Testing the largest local energy for a cosh-type well in three-dimensional hyperbolic space

(a) A particle in three-dimensional hyperbolic space of curvature −1 has H = −∇² + V with V = (1/4) cosh⁴r + 9 cosh²r (ħ²/2m = 1), where r is the distance from a fixed point. E₀ is its lowest energy. The ground state has no node, so work among radial states. Here ∇²ψ = ψ″ + 2ψ′ coth r, with weight sinh²r. Put y = sech²r ∈ (0, 1], so that y′ = −2y tanh r, tanh²r = 1 − y and V = 1/(4y²) + 9/y. Let φ > 0 have −φ′/φ = W, where W = (3 − 3/y) tanh r. Prove or refute the claim E₀ ≤ sup Hφ/φ.
(b) As in (a), with V = 2 cosh⁴r + 9 cosh²r (which becomes 2/y² + 9/y) and W = (4 − 4/y) tanh r.
(c) As in (a), with V = 9 cosh⁴r + 9 cosh²r (which becomes 9/y² + 9/y) and W = (2 − 4/y) tanh r.

Bounds are rounded outwards (lower ones down, upper ones up). Gaps and percentages come from the rounded numbers as printed.

(a) The local energy is U = Hφ/φ = V + div W − W², where div W = W′ + 2W coth r. Here
  div W = −12/y + 9 + 3y and W² = 9/y² − 27/y + 27 − 9y
  U = −35/(4y²) + 24/y − 18 + 12y
  y²(37/4 − U) = 35/4 − 24y + 109y²/4 − 12y³ = (1 − y)[12(y − 61/96)² + 2999/768] ≥ 0
so sup U ≤ 37/4 = 9.25. That would bound E₀ if φ were a trial state, but it is not normalizable.

The other half of Barta's inequality, E₀ ≥ inf U, holds for any other W too, and needs no decay. With W = a tanh r, U = 1/(4y²) + 9/y + 2a − a² + (a² + a)y, and inf U is largest near a = 4.14. For W = 4 tanh r,
  div W = 8 + 4y and W² = 16 − 16y
  U = 1/(4y²) + 9/y − 8 + 20y
  y²(U − 96/5) = 1/4 + 9y − 136y²/5 + 20y³ = 20y(y − 17/25)² + (1/4 − 31y/125) ≥ 0
so E₀ ≥ 96/5 = 19.2. That exceeds 37/4, so the claim is false.

Upper bound. The state ψ = (sech r)^a has ⟨yⁿ⁺¹⟩/⟨yⁿ⟩ = 2(a + n − 1)/(2a + 2n + 1), and kinetic energy 3a²/(2a + 1). So ⟨H⟩ = 3a²/(2a + 1) + (2a − 1)(2a − 3)/(16(a − 3)(a − 2)) + 9(2a − 1)/(2(a − 2)), which has a minimum near a = 5.21, and a = 5 gives E₀ ≤ 75/11 + 21/32 + 27/2 = 7383/352 < 20.98.

So 19.20 ≤ E₀ ≤ 20.98, a gap of 15% of the zero-point energy (11.5). Numerically (uncertified) E₀ ≈ 20.725. On the same scale the lower bound misses it by 13%, and the upper by 2.2%.

(b) Here
  div W = −16/y + 12 + 4y and W² = 16/y² − 48/y + 48 − 16y
  U = −14/y² + 41/y − 36 + 20y
  y²(11 − U) = 14 − 41y + 47y² − 20y³ = (1 − y)[20(y − 27/40)² + 391/80] ≥ 0
so sup U ≤ 11. That would bound E₀ if φ were a trial state, but it is not normalizable.

With W = a tanh r, U = 2/y² + 9/y + 2a − a² + (a² + a)y, and inf U is largest near a = 4.83. For W = 5 tanh r,
  div W = 10 + 5y and W² = 25 − 25y
  U = 2/y² + 9/y − 15 + 30y
  y²(U − 321/14) = 2 + 9y − 531y²/14 + 30y³ = (y − 7/10)²(57/14 + 30y) + 1/200 ≥ 0
so E₀ ≥ 321/14 > 22.92. That exceeds 11, so the claim is false.

Upper bound. The state ψ = (sech r)^a has ⟨yⁿ⁺¹⟩/⟨yⁿ⟩ = 2(a + n − 1)/(2a + 2n + 1), and kinetic energy 3a²/(2a + 1). So ⟨H⟩ = 3a²/(2a + 1) + (2a − 1)(2a − 3)/(2(a − 3)(a − 2)) + 9(2a − 1)/(2(a − 2)), which has a minimum near a = 6.10, and a = 6 gives E₀ ≤ 108/13 + 33/8 + 99/8 = 645/26 < 24.81.

So 22.92 ≤ E₀ ≤ 24.81, a gap of 14% of the zero-point energy (13.5). Numerically (uncertified) E₀ ≈ 24.531. On the same scale the lower bound misses it by 12%, and the upper by 2.1%.

(c) Here
  div W = −16/y + 8 + 2y and W² = 16/y² − 32/y + 20 − 4y
  U = −7/y² + 25/y − 12 + 6y
  y²(111/8 − U) = 7 − 25y + 207y²/8 − 6y³ = (y − 2/3)²(31/4 − 6y) + (81/8)(y − 16/27)² ≥ 0
so sup U ≤ 111/8 < 13.88. That would bound E₀ if φ were a trial state, but it is not normalizable.

With W = a tanh r, U = 9/y² + 9/y + 2a − a² + (a² + a)y, and inf U is largest near a = 6.65. For W = 7 tanh r,
  div W = 14 + 7y and W² = 49 − 49y
  U = 9/y² + 9/y − 35 + 56y
  y²(U − 279/8) = 9 + 9y − 559y²/8 + 56y³ = (y − 3/4)²(8 + 56y) + (49/8)(y − 6/7)² ≥ 0
so E₀ ≥ 279/8 > 34.87. That exceeds 111/8, so the claim is false.

Upper bound. The state ψ = (sech r)^a has ⟨yⁿ⁺¹⟩/⟨yⁿ⟩ = 2(a + n − 1)/(2a + 2n + 1), and kinetic energy 3a²/(2a + 1). So ⟨H⟩ = 3a²/(2a + 1) + 9(2a − 1)(2a − 3)/(4(a − 3)(a − 2)) + 9(2a − 1)/(2(a − 2)), which has a minimum near a = 8.07, and a = 8 gives E₀ ≤ 192/17 + 117/8 + 45/4 = 5055/136 < 37.17.

So 34.87 ≤ E₀ ≤ 37.17, a gap of 12% of the zero-point energy (18.9). Numerically (uncertified) E₀ ≈ 36.917. On the same scale the lower bound misses it by 11%, and the upper by 1.3%.